Bounds on BH₃⁶⁺ (centred triangle, R = 0.8 bohr) carried over from other molecules

Two electrons move in the continuum around fixed nuclei: H(1), H(2) and H(3) form an equilateral triangle, at a distance R from B at its centre, where R = 0.8. In atomic units Ĥ = h₁ + h₂ + 1/r₁₂, with h = −∇²/2 − 5/r_B − 1/r_H(1) − 1/r_H(2) − 1/r_H(3). Energies omit the nuclear repulsion, 3·5/0.8 + 3·1/1.386 ≈ 20.915. The point group is D3h, with B at (0, 0, 0), H(1) at (0.80, 0, 0), H(2) at (−0.40, 0.69, 0) and H(3) at (−0.40, −0.69, 0). How well do certified results for other charges and sizes bound the energy E of its lowest singlet and triplet, with no new integral?

Bounds are rounded outwards (lower ones down, upper ones up), with L/κ and its weighted sum rounded down and the cost of missing charge up. Percentages come from the printed numbers.

Let another molecule have the certified lower bound L, and fit on some of these centres when enlarged κ times. Scaling gives κT − ΣZ/r + 1/r₁₂ ≥ L/κ with its charges Z, where T is the kinetic energy. Averaging over equivalent placings shares those charges out. From a library of solved molecules of comparable charge and size, a linear program picks some, with weights w that use no more repulsion than Ĥ has (Σw ≤ 1), and leave a share t = 1 − Σwκ ≥ 0 of T. If charges totalling z are missing once w is rounded down, they and tT are bounded like a hydrogenic atom, which costs z²/t for singlets and 5z²/(8t) for triplets. Then E is at least Σ wL/κ less that cost. Each row names a molecule, its charges and the centres that it is put on, and κ is the first two centres' distance here over that in the molecule (rounded up if irrational). The linear program is run with molecules of up to two, three and then four centres, and a run is left out if it closes under a tenth of the remaining gap to the direct upper bound below.

singlets of diatomics | L | κ | Z at B | Z at H(1) | L/κ | w
BLi⁶⁺ (5, 3) on B, H(1) | −29.883 | 0.8/0.8 = 1 | 5 | 1 | −29.883 | 1
weighted sum |  | 1 | 5 | 1 | −29.8830 | 1

No charge is missing, so E ≥ −29.8830.

singlets of up to three centres | L | κ | Z at B | Z at H(1) | L/κ | w
BHe₂⁷⁺ (2, 5, 2) on H(1), B, H(2) | −32.142 | 0.8/0.8 = 1 | 5 | 4/3 | −32.142 | 2/3
BH⁴⁺ (5, 1) on B, H(1) | −24.552 | 0.8/0.8 = 1 | 5 | 1/3 | −24.552 | 1/3
weighted sum |  | 1 | 5 | 1 | −29.6120 | 1

No charge is missing, so E ≥ −29.6120. From above, the library's best singlet trial function for this shape, that of LiH₃⁴⁺ (3, 1, 1, 1) on B, H(1), H(2), H(3), with κ = 8/15, has T ≤ 7.293, 1/r₁₂ ≤ 1.568 and Σ1/r ≥ 5.374 at B and 1.341 at H(1)/H(2)/H(3), so E ≤ 7.293/(8/15)² + (1.568 − 5·5.374 − 3·1.341)/(8/15) ≤ −29.344.

triplets of diatomics | L | κ | Z at B | Z at H(1) | L/κ | w
BLi⁶⁺ (5, 3) on B, H(1) | −25.071 | 0.8/0.8 = 1 | 5 | 1 | −25.071 | 1
weighted sum |  | 1 | 5 | 1 | −25.0710 | 1

No charge is missing, so E ≥ −25.0710.

triplets of up to three centres | L | κ | Z at B | Z at H(1) | L/κ | w
LiH₂³⁺ (1, 3, 1) on H(1), B, H(2) | −8.211 | 0.8/1.25 = 0.64 | 3 | 2/3 | −12.830 | 0.447
BeH₂⁴⁺ (1, 4, 1) on H(1), B, H(2) | −12.539 | 0.8/1.25 = 0.64 | 4 | 2/3 | −19.593 | 0.052
BHe₂⁷⁺ (2, 5, 2) on H(1), B, H(2) | −25.158 | 0.8/0.8 = 1 | 5 | 4/3 | −25.158 | 0.5
weighted sum |  | 0.81936 | 4.049 | 1499/1500 | −19.3329 | 0.999

With z = 0.951 + 3·1/1500 and t = 0.18064, E ≥ −19.3329 − 3.1424 = −22.4753.

triplets of up to four centres | L | κ | Z at B | Z at H(1) | L/κ | w
LiH₃⁴⁺ (3, 1, 1, 1) on B, H(1), H(2), H(3) | −8.922 | 0.8/1.5 = 8/15 | 3 | 1 | −16.729 | 0.856
BeH₃⁵⁺ (4, 1, 1, 1) on B, H(1), H(2), H(3) | −15.882 | 0.8/0.8 = 1 | 4 | 1 | −15.882 | 0.143
weighted sum |  | 8993/15000 | 3.14 | 0.999 | −16.5912 | 0.999

With z = 1.86 + 3·0.001 and t = 6007/15000, E ≥ −16.5912 − 5.4168 = −22.0080. From above, the library's best triplet trial function for this shape, that of LiH₃⁴⁺ (3, 1, 1, 1) on B, H(1), H(2), H(3), with κ = 8/15, has T ≤ 5.757, 1/r₁₂ ≤ 0.694 and Σ1/r ≥ 3.721 at B and 1.401 at H(1)/H(2)/H(3), so E ≤ 5.757/(8/15)² + (0.694 − 5·3.721 − 3·1.401)/(8/15) ≤ −21.224.

Solving this system directly shows the losses. In brackets is each bound's distance from the direct upper bound, relative to the ionization energy (the ion's ground energy, from a separate trial function, less this level's upper bound: −16.250 + 29.524 = 13.274 for ¹A₁′, −16.250 + 21.617 = 5.367 for ³E′):

spin | direct enclosure | direct, without electron repulsion | carried lower bounds | carried upper bound
singlet | [−29.5244113, −29.5243979] | −32.500 (22%) | −29.8830 (2.7%), −29.6120 (0.66%) | −29.344 (1.4%)
triplet | [−21.618520, −21.617947] | −22.868 (23%) | −25.0710 (64%), −22.4753 (16%), −22.0080 (7.3%) | −21.224 (7.3%)

The carried bounds alone put the triplet at least 7.3360 above the singlet.